Cutting 1,1-diphenylethylene into fragments: lower bounds in the Hubbard model

The molecule is C₁₄H₁₂, with the SMILES C=C(c1ccccc1)c1ccccc1. Its 14 carbons, numbered in that order, have one π orbital each, and the 15 bonds are 1–2–…–8, 9–10–11–12–13–14, 2–9, 3–8 and 9–14. The Hamiltonian is H = −t Σ hᵢⱼ + U Σ nᵢ↑nᵢ↓, where hᵢⱼ = Σσ (c†ᵢσ cⱼσ + h.c.) hops along a bond. Here t = 1 and U = 4, so energies are in units of t.

We bound E₀, the lowest energy of this finite lattice model with 14 π electrons, using interacting pieces of at most six atoms.

Bounds are rounded outwards (lower ones down, upper ones up), unless marked “about”. Gaps and percentages come from the printed numbers.

From above, the best determinant found, which breaks spin symmetry with |n↑ − n↓| up to 0.88, gives −6.972 and a matrix-product state of bond dimension 200 gives E₀ ≤ −8.735, with a hopping energy of −15.0. For a lower bound, put xᵢ = nᵢ − 1 and qᵢ = xᵢ²/2. Since Σxᵢ = 0, the on-site terms equal 4Σqᵢ. If H is cut into pieces, E₀ is at least the sum of their lowest eigenvalues, each taken over all electron numbers N and spins S (Anderson's bound).

Start with the connected triples. Each term is shared equally among those of the 19 pieces that contain it. Like pieces share a row.

piece | how many | N, S | energy ≥
−(1/2)h₁₂ − (1/4)h₂₃ + 2q₁ + (4/7)(q₂ + q₃) | 2 | 3, 1/2 | −0.63403
−(1/4)h₂₃ − (1/3)h₃₄ + (4/7)(q₂ + q₃) + q₄ | 4 | 3, 1/2 | −0.49609
−(1/4)(h₂₃ + h₂₉) + (4/7)(q₂ + q₃ + q₉) | 1 | 3, 1/2 | −0.42858
−(1/3)h₃₄ − (1/2)h₄₅ + (4/7)q₃ + q₄ + (4/3)q₅ | 4 | 3, 1/2 | −0.71943
−(1/3)(h₃₄ + h₃₈) + (4/7)q₃ + q₄ + q₈ | 2 | 3, 1/2 | −0.55605
−(1/2)(h₄₅ + h₅₆) + q₄ + (4/3)(q₅ + q₆) | 4 | 3, 1/2 | −0.82469
−(1/2)(h₅₆ + h₆₇) + (4/3)(q₅ + q₆ + q₇) | 2 | 3, 1/2 | −0.79311

So E₀ ≥ −2×0.63403 − 4×0.49609 − 0.42858 − 4×0.71943 − 2×0.55605 − 4×0.82469 − 2×0.79311 = −12.55580. The pieces' ground states disagree: ⟨h₂₃⟩ is 0.81 in {1, 2, 3} but 1.26 in {2, 3, 9} (the symmetry-averaged trial state has 0.62), and ⟨q₃⟩ is 0.053 in {1, 2, 3} but 0.154 in {2, 3, 8} (the trial state has 0.128). Moving a little of a term to the piece where it contributes the higher energy raises the sum.

The next table tunes the shares, then adds a free-electron piece that spans the whole graph (its minimum is −Σ|one-electron levels|), and then lets overlapping pieces trade terms Sᵢ·Sⱼ, xᵢxⱼ and longer hops that cancel in the sum. A piece that lies inside a larger one is dropped. A linking piece is a bond that those rings miss, with its neighbours if that makes at most six.

pieces | how many | atoms in each | equal | tuned | free piece | trades | gap/hopping energy | seconds
bonds | 15 | 2 | −19.176 | −19.106 | −15.219 | −15.219 | 43% | 0.8
stars (an atom and its neighbours) | 13 | 3–4 | −11.674 | −10.319 | −10.319 | −10.206 | 9.8% | 1.7
connected triples | 19 | 3 | −12.556 | −11.389 | −11.278 | −11.246 | 17% | 2.3
hexagons with linking pieces | 4 | 6 | −9.864 | −9.229 | −9.229 | −9.131 | 2.6% | 8.9
connected sets of four | 27 | 4 | −12.474 | −9.909 | −9.909 | −9.626 | 5.9% | 6.6
bonds with all their neighbours | 14 | 4–6 | −11.470 | −9.744 | −9.744 | −9.485 | 5.0% | 9.7

For the hexagons with linking pieces, the three steps remove 56%, 0% and 9% of the equal shares' gap. Without the free piece, the tuned bonds do worse than simply dropping U, which gives about −18.81.

Here is a whole certificate on the hexagons with linking pieces, with the shares from the column “trades” rounded. One piece is left with no terms. Copies are images under the symmetries of H. A piece's slack is its mean in the symmetry-averaged trial state less its bound.

piece | copies | N, S | energy ≥ | slack
−0.5h₁₂ − 0.65h₂₃ − 0.35h₂₉ − 0.45(h₃₄ + h₃₈) + 2(q₁ + q₂) + 3.3q₃ + 0.3(q₄ + q₈) + 0.05q₉ + 0.4(x₁x₃ + x₂x₃) − 0.4(x₁x₉ + x₂x₉) + 0.3(x₃x₄ + x₃x₈) − 0.05x₄x₈ + 0.05S₁·S₃ − 0.05S₁·S₉ + 0.15S₂·S₃ − 0.15S₂·S₉ + 0.4(S₃·S₄ + S₃·S₈) + 0.5S₄·S₈ | 2 | 6, 0 | −1.639 | 0.132
−0.55(h₃₄ + h₃₈) − (h₄₅ + h₅₆ + h₆₇ + h₇₈) + 0.65q₃ + 3.7(q₄ + q₈) + 4(q₅ + q₆ + q₇) − 0.3(x₃x₄ + x₃x₈) + 0.05x₄x₈ − 0.4(S₃·S₄ + S₃·S₈) − 0.5S₄·S₈ | 2 | 6, 0 | −2.937 | 0.076

So E₀ ≥ −2×1.639 − 2×2.937 = −9.152. The slacks of all copies add up to 0.416, which is this certificate's gap up to rounding, and 63% of that lies in the piece on {1, 2, 3, 4, 8, 9} and its image. The best entry in the table of all the cuts gives −9.131 ≤ E₀ ≤ −8.735.